A wire network of nine cells at flux 1/8 per square

· 1 2 ·
3 4 5 ·
6 7 5 5
8 9 5 ·

Equal digits mark the unit squares of one cell, and thin wires follow the cells' outlines. With f = 1/8 flux quanta per square, bound the lowest eigenvalue λ of (−i d/ds − a)², where a is the vector potential along a wire and junctions are Kirchhoff. In a superconductor, λ sets the Little–Parks shift of Tc.

Bounds are rounded outwards (lower ones down, upper ones up). Percentages come from the printed bounds.

From the picture's lower left corner, the junctions are at A(2, 4), B(1, 3), C(2, 3), D(3, 3), E(0, 2), F(1, 2), G(2, 2), H(0, 1), I(1, 1), J(2, 1), K(1, 0), L(2, 0). A ring of length P whose flux is δ from an integer costs at least (2πδ/P)². Share out each wire's kinetic energy among rings:

cells enclosed | wires | P | flux | level | share | share×level ≥
1 | AB AC BC | 4 | 1/8 | π²/256 | 1/5 | 0.0077
2 | AC AD CD | 4 | 1/8 | π²/256 | 1/5 | 0.0077
3 | BE BF EF | 4 | 1/8 | π²/256 | 1/10 | 0.0038
5 | CD CG DL GJ JL | 10 | 1/2 | π²/100 | 2/5 | 0.0394
7 | FG FI GJ IJ | 4 | 1/8 | π²/256 | 1/10 | 0.0038
8 | HI HK IK | 4 | 1/8 | π²/256 | 1/10 | 0.0038
9 | IJ IK JL KL | 4 | 1/8 | π²/256 | 3/10 | 0.0115
1, 2 | AB AD BC CD | 6 | 1/4 | π²/144 | 3/10 | 0.0205
1, 4 | AB AC BF CG FG | 6 | 1/4 | π²/144 | 1/10 | 0.0068
6, 8 | EF EH FI HK IK | 6 | 1/4 | π²/144 | 1/10 | 0.0068
8, 9 | HI HK IJ JL KL | 6 | 1/4 | π²/144 | 1/10 | 0.0068
3, 4, 6 | BC BE CG EH FG FI HI | 8 | 3/8 | 9π²/1024 | 1/10 | 0.0086
3, 6, 8 | BE BF EH FI HK IK | 8 | 3/8 | 9π²/1024 | 1/10 | 0.0086
6, 7, 9 | EF EH FG GJ HI IK JL KL | 8 | 3/8 | 9π²/1024 | 1/10 | 0.0086
1, 2, 3, 4 | AB AD BE CD CG EF FG | 10 | 1/2 | π²/100 | 1/10 | 0.0098
1, 3, 4, 7 | AB AC BE CG EF FI GJ IJ | 10 | 1/2 | π²/100 | 1/10 | 0.0098
1, 4, 6, 7 | AB AC BF CG EF EH GJ HI IJ | 10 | 1/2 | π²/100 | 1/10 | 0.0098
3, 6, 7, 8 | BE BF EH FG GJ HK IJ IK | 10 | 1/2 | π²/100 | 1/10 | 0.0098
4, 7, 8, 9 | BC BF CG FI GJ HI HK JL KL | 10 | 1/2 | π²/100 | 1/10 | 0.0098
2, 3, 4, 5, 6, 7, 8, 9 | AC AD BC BE DL EH HK KL | 16 | 11/8 | 9π²/4096 | 3/10 | 0.0065
1, 2, 3, 4, 5, 6, 7, 8, 9 | AB AD BE DL EH HK KL | 16 | 3/2 | π²/256 | 1/10 | 0.0038

No wire's shares may exceed 1 in all, and each wire collects share×level from every ring through it. The phase θ is for later.

wire | cells beside it | ℓ | θ = 2πf∫x dy | share used | cost per probability
AB | 1 | 2 | −π/4 | 1 | 0.0077 + 0.0205 + 0.0068 + 0.0098 + 0.0098 + 0.0098 + 0.0038 = 0.0682
AC | 1, 2 | 1 | −π/2 | 1 | 0.0077 + 0.0077 + 0.0068 + 0.0098 + 0.0098 + 0.0065 = 0.0483
AD | 2 | 2 | −3π/4 | 1 | 0.0077 + 0.0205 + 0.0098 + 0.0065 + 0.0038 = 0.0483
BC | 1, 4 | 1 | 0 | 1 | 0.0077 + 0.0205 + 0.0086 + 0.0098 + 0.0065 = 0.0531
BE | 3 | 2 | 0 | 1 | 0.0038 + 0.0086 + 0.0086 + 0.0098 + 0.0098 + 0.0098 + 0.0065 + 0.0038 = 0.0607
BF | 3, 4 | 1 | −π/4 | 3/5 | 0.0038 + 0.0068 + 0.0086 + 0.0098 + 0.0098 + 0.0098 = 0.0486
CD | 2, 5 | 1 | 0 | 1 | 0.0077 + 0.0394 + 0.0205 + 0.0098 = 0.0774
CG | 4, 5 | 1 | −π/2 | 1 | 0.0394 + 0.0068 + 0.0086 + 0.0098 + 0.0098 + 0.0098 + 0.0098 = 0.0940
DL | 5 | 6 | −5π/2 | 4/5 | 0.0394 + 0.0065 + 0.0038 = 0.0497
EF | 3, 6 | 1 | 0 | 3/5 | 0.0038 + 0.0068 + 0.0086 + 0.0098 + 0.0098 + 0.0098 = 0.0486
EH | 6 | 1 | 0 | 1 | 0.0068 + 0.0086 + 0.0086 + 0.0086 + 0.0098 + 0.0098 + 0.0065 + 0.0038 = 0.0625
FG | 4, 7 | 1 | 0 | 3/5 | 0.0038 + 0.0068 + 0.0086 + 0.0086 + 0.0098 + 0.0098 = 0.0474
FI | 6, 7 | 1 | −π/4 | 3/5 | 0.0038 + 0.0068 + 0.0086 + 0.0086 + 0.0098 + 0.0098 = 0.0474
GJ | 5, 7 | 1 | −π/2 | 1 | 0.0394 + 0.0038 + 0.0086 + 0.0098 + 0.0098 + 0.0098 + 0.0098 = 0.0910
HI | 6, 8 | 1 | 0 | 3/5 | 0.0038 + 0.0068 + 0.0086 + 0.0086 + 0.0098 + 0.0098 = 0.0474
HK | 8 | 2 | 0 | 1 | 0.0038 + 0.0068 + 0.0068 + 0.0086 + 0.0098 + 0.0098 + 0.0065 + 0.0038 = 0.0559
IJ | 7, 9 | 1 | 0 | 4/5 | 0.0038 + 0.0115 + 0.0068 + 0.0098 + 0.0098 + 0.0098 = 0.0515
IK | 8, 9 | 1 | −π/4 | 4/5 | 0.0038 + 0.0115 + 0.0068 + 0.0086 + 0.0086 + 0.0098 = 0.0491
JL | 5, 9 | 1 | −π/2 | 1 | 0.0394 + 0.0115 + 0.0068 + 0.0086 + 0.0098 = 0.0761
KL | 9 | 1 | 0 | 1 | 0.0115 + 0.0068 + 0.0086 + 0.0098 + 0.0065 + 0.0038 = 0.0470

The cheapest wire bounds the whole, so λ ≥ 0.0470, set by KL. From above, London's trial state has constant modulus. If its phase winds (0, 0, 0, 0, 1, 0, 0, 0, 0) times around the cells, its loop currents 2πj obey Kirchhoff's equations, with lengths as resistances and winding − flux as the source:

4j₁ − j₂ − j₄ = −1/8
−j₁ + 4j₂ − j₅ = −1/8
4j₃ − j₄ − j₆ = −1/8
−j₁ − j₃ + 4j₄ − j₅ − j₇ = −1/8
−j₂ − j₄ + 10j₅ − j₇ − j₉ = 1 − 1/2
−j₃ + 4j₆ − j₇ − j₈ = −1/8
−j₄ − j₅ − j₆ + 4j₇ − j₉ = −1/8
−j₆ + 4j₈ − j₉ = −1/8
−j₅ − j₇ − j₈ + 4j₉ = −1/8

Thus j ≈ (−0.06141, −0.04078, −0.07310, −0.07985, 0.02327, −0.08757, −0.08315, −0.06901, −0.06347), and Σj×(right side) ≈ 0.08143. Times 4π², over the total length 29, this gives λ ≤ 0.1109. The windings (0, 0, 0, 0, 0, 0, 0, 0, 0) give the next-lowest value, 0.2119.

Solving on each wire gives an exact count. The levels below k² number Σ⌊kℓ/π⌋ plus the negative pivots of the Hermitian matrix with diagonal Σ cot kℓ and off-diagonals −Σexp(iθ)/sin kℓ.

Here every kℓ is below π, so only the pivots count.

k | pivots, A to L | count
0.3052 | 6.03, 8.70, 8.96, 1.88, 7.26, 8.50, 4.95, 5.63, 8.07, 5.43, 4.58, 0.00090 | 0
0.3053 | 6.03, 8.70, 8.96, 1.88, 7.25, 8.49, 4.95, 5.62, 8.06, 5.42, 4.57, −0.0059 | 1

The count gives 0.093147 ≤ λ ≤ 0.093209. The rings reach 50% of that upper bound, and London's exceeds it by 19%.

The three methods at this and other fields:

flux f | rings' bound, best shares | λ | London's bound | windings
1/20 | 0.0208 | 0.0327 to 0.0328 | 0.0340 | (0, 0, 0, 0, 0, 0, 0, 0, 0)
1/10 | 0.0459 | 0.0821 to 0.0822 | 0.0877 | (0, 0, 0, 0, 1, 0, 0, 0, 0)
1/8 | 0.0501 | 0.093147 to 0.093209 | 0.111 | (0, 0, 0, 0, 1, 0, 0, 0, 0)
1/5 | 0.0415 | 0.122 to 0.123 | 0.283 | (0, 0, 0, 0, 1, 0, 0, 0, 0)
3/10 | 0.0685 | 0.147 to 0.148 | 0.439 | (0, 0, 0, 1, 1, 1, 0, 0, 0)
2/5 | 0.0588 | 0.154 to 0.155 | 0.498 | (1, 0, 0, 0, 2, 1, 0, 0, 1)
1/2 | 0.0685 | 0.149 to 0.150 | 0.449 | (0, 1, 0, 1, 2, 1, 0, 0, 1)